Weighted Anderson clusters for a spin-½ Heisenberg strip with four sites, two pentagons and one hexagon per cell

Each cell n ∈ ℤ has spins aₙ, bₙ, cₙ and dₙ of length ½ (ħ = 1), and

H = Σₙ [aₙ·bₙ + aₙ·cₙ + aₙ·dₙ + bₙ·aₙ₊₁ + cₙ·bₙ₊₁ + dₙ·cₙ₊₁].

Bound the ground-state energy per cell, e, by sharing each coupling among its copies in a finite cluster, equally and then optimally.

Gaps come from the printed, rounded bounds.

If the translates of K add up to H, then e is at least K's lowest level. All bounds are verified and rounded outwards. On the consecutive sites a₁, b₁, c₁, d₁, a₂, b₂, c₂ (written a₁…c₂), equal shares give

K = (1/2) (a₁·b₁ + a₂·b₂ + a₁·c₁ + a₂·c₂) + a₁·d₁ + b₁·a₂ + c₁·b₂ + d₁·c₂.

The sectors of K begin at −2.5901 for total spin ½ (14 multiplets), −1.633 for 3/2 (14), −0.215 for 5/2 (6) and 1.5 for 7/2 (1). So e ≥ −2.591.

On a₁…d₂, equal shares give

K = (1/2) (a₁·b₁ + a₂·b₂ + a₁·c₁ + a₂·c₂ + a₁·d₁ + a₂·d₂) + b₁·a₂ + c₁·b₂ + d₁·c₂.

The sectors of K begin at −2.567 for total spin 0 (14 multiplets), −2.454 for 1 (28), −1.461 for 2 (20), −0.225 for 3 (7) and 1.5 for 4 (1). So e ≥ −2.567.

The lowest multiplet has ⟨a₁·b₁⟩ = −0.47 and ⟨a₂·b₂⟩ = −0.04; ⟨a₁·c₁⟩ = −0.10 and ⟨a₂·c₂⟩ = −0.04; ⟨a₁·d₁⟩ = −0.10 and ⟨a₂·d₂⟩ = −0.48. To first order, moving part of a positive coupling to a copy with a higher mean raises the level. Optimizing and rounding gives

K = 0.35 a₁·b₁ + 0.65 a₂·b₂ + 0.35 a₁·c₁ + 0.65 a₂·c₂ + 0.6 a₁·d₁ + 0.4 a₂·d₂ + b₁·a₂ + c₁·b₂ + d₁·c₂.

The sectors of K begin at −2.489 for total spin 0, −2.482 for 1, −1.580 for 2, −0.351 for 3 and 1.5 for 4. So e ≥ −2.489.

Matrix-product states of bond dimension χ give e ≤ −1.559 (χ = 2), −1.787 (χ = 4), −1.884 (χ = 8), −1.911 (χ = 16), −1.928 (χ = 32) and −1.933 (χ = 48). For 12 of the 28 clusters tried, picked by their results, the table has the lower bound with equal shares, that level's total spin, and the bound with optimized shares. A gap is the distance to −1.933 as a fraction of |e| ≈ 1.933.

cluster | spins | states | equal shares | total spin | gap | optimized | gap | time
a₁…c₂ | 7 | 128 | −2.591 | ½ | 34% | −2.578 | 33% | 0.03 s
d₁…c₃ | 8 | 256 | −2.488 | 1 | 29% | −2.475 | 28% | 0.05 s
d₁…d₃ | 9 | 512 | −2.275 | ½ | 18% | −2.220 | 15% | 0.06 s
a₁…b₃ | 10 | 1024 | −2.300 | 0 | 19% | −2.153 | 11% | 0.07 s
a₁…c₃ | 11 | 2048 | −2.247 | ½ | 16% | −2.129 | 10% | 0.2 s
a₁…d₃ | 12 | 4096 | −2.280 | 0 | 18% | −2.120 | 9.7% | 0.3 s
b₁…a₄ | 12 | 4096 | −2.401 | 0 | 24% | −2.187 | 13% | 0.4 s
c₁…b₄ | 12 | 4096 | −2.327 | 0 | 20% | −2.138 | 11% | 0.2 s
d₁…c₄ | 12 | 4096 | −2.287 | 0 | 18% | −2.118 | 9.6% | 0.2 s
d₁…d₄ | 13 | 8192 | −2.220 | ½ | 15% | −2.072 | 7.2% | 0.4 s
a₁…b₄ | 14 | 16384 | −2.201 | 0 | 14% | −2.061 | 6.6% | 1 s
d₁…a₅ | 14 | 16384 | −2.157 | 0 | 12% | −2.064 | 6.8% | 1 s

So −2.061 ≤ e ≤ −1.933. The lower bound comes from the row a₁…b₄, whose shares are listed below. Optimized, a₁…b₃ already beats the −2.157 of 14 spins with equal shares.

On a₁…b₄, the rounded shares below, listed from left to right, prove e ≥ −2.061. At the optimum, some state of the lowest level gives all copies of a term one mean. The means are uncertified.

term | copies' means at equal shares | new shares | common mean at the optimum | trial state
aₙ·bₙ | −0.21, −0.03, −0.04, −0.38 | 0.13, 0.48, 0.31, 0.08 | −0.179 | −0.165
aₙ·cₙ | −0.32, −0.07, −0.19 | 0.11, 0.54, 0.35 | −0.179 | −0.262
aₙ·dₙ | −0.34, −0.31, −0.62 | 0.28, 0.64, 0.08 | −0.425 | −0.497
bₙ·aₙ₊₁ | −0.59, −0.26, −0.51 | 0.39, 0.35, 0.26 | −0.409 | −0.211
cₙ·bₙ₊₁ | −0.58, −0.36, −0.34 | 0.17, 0.5, 0.33 | −0.444 | −0.502
dₙ·cₙ₊₁ | −0.54, −0.54 | 0.44, 0.56 | −0.425 | −0.296

Periodic rings have the uncertified energies per cell −2.060968 for 2 cells (inside [−2.061, −1.933]), −2.0999 for 3 (below) and −1.9536 for 4 (inside).

With coupling J on dₙ·cₙ₊₁, the cluster a₁…d₂ has these rounded best shares. The upper bounds use χ ≤ 16.

J | equal-share bound | shares of aₙ·bₙ | aₙ·cₙ | aₙ·dₙ | e ≥ | e ≤
0.25 | −2.108 | 0.32, 0.68 | 0.5, 0.5 | 0.26, 0.74 | −2.045 | −1.809
0.5 | −2.208 | 0.36, 0.64 | 0.44, 0.56 | 0.43, 0.57 | −2.175 | −1.826
1.5 | −2.935 | 0.3, 0.7 | 0.3, 0.7 | 0.7, 0.3 | −2.829 | −2.186
2 | −3.305 | 0.25, 0.75 | 0.25, 0.75 | 0.75, 0.25 | −3.188 | −2.526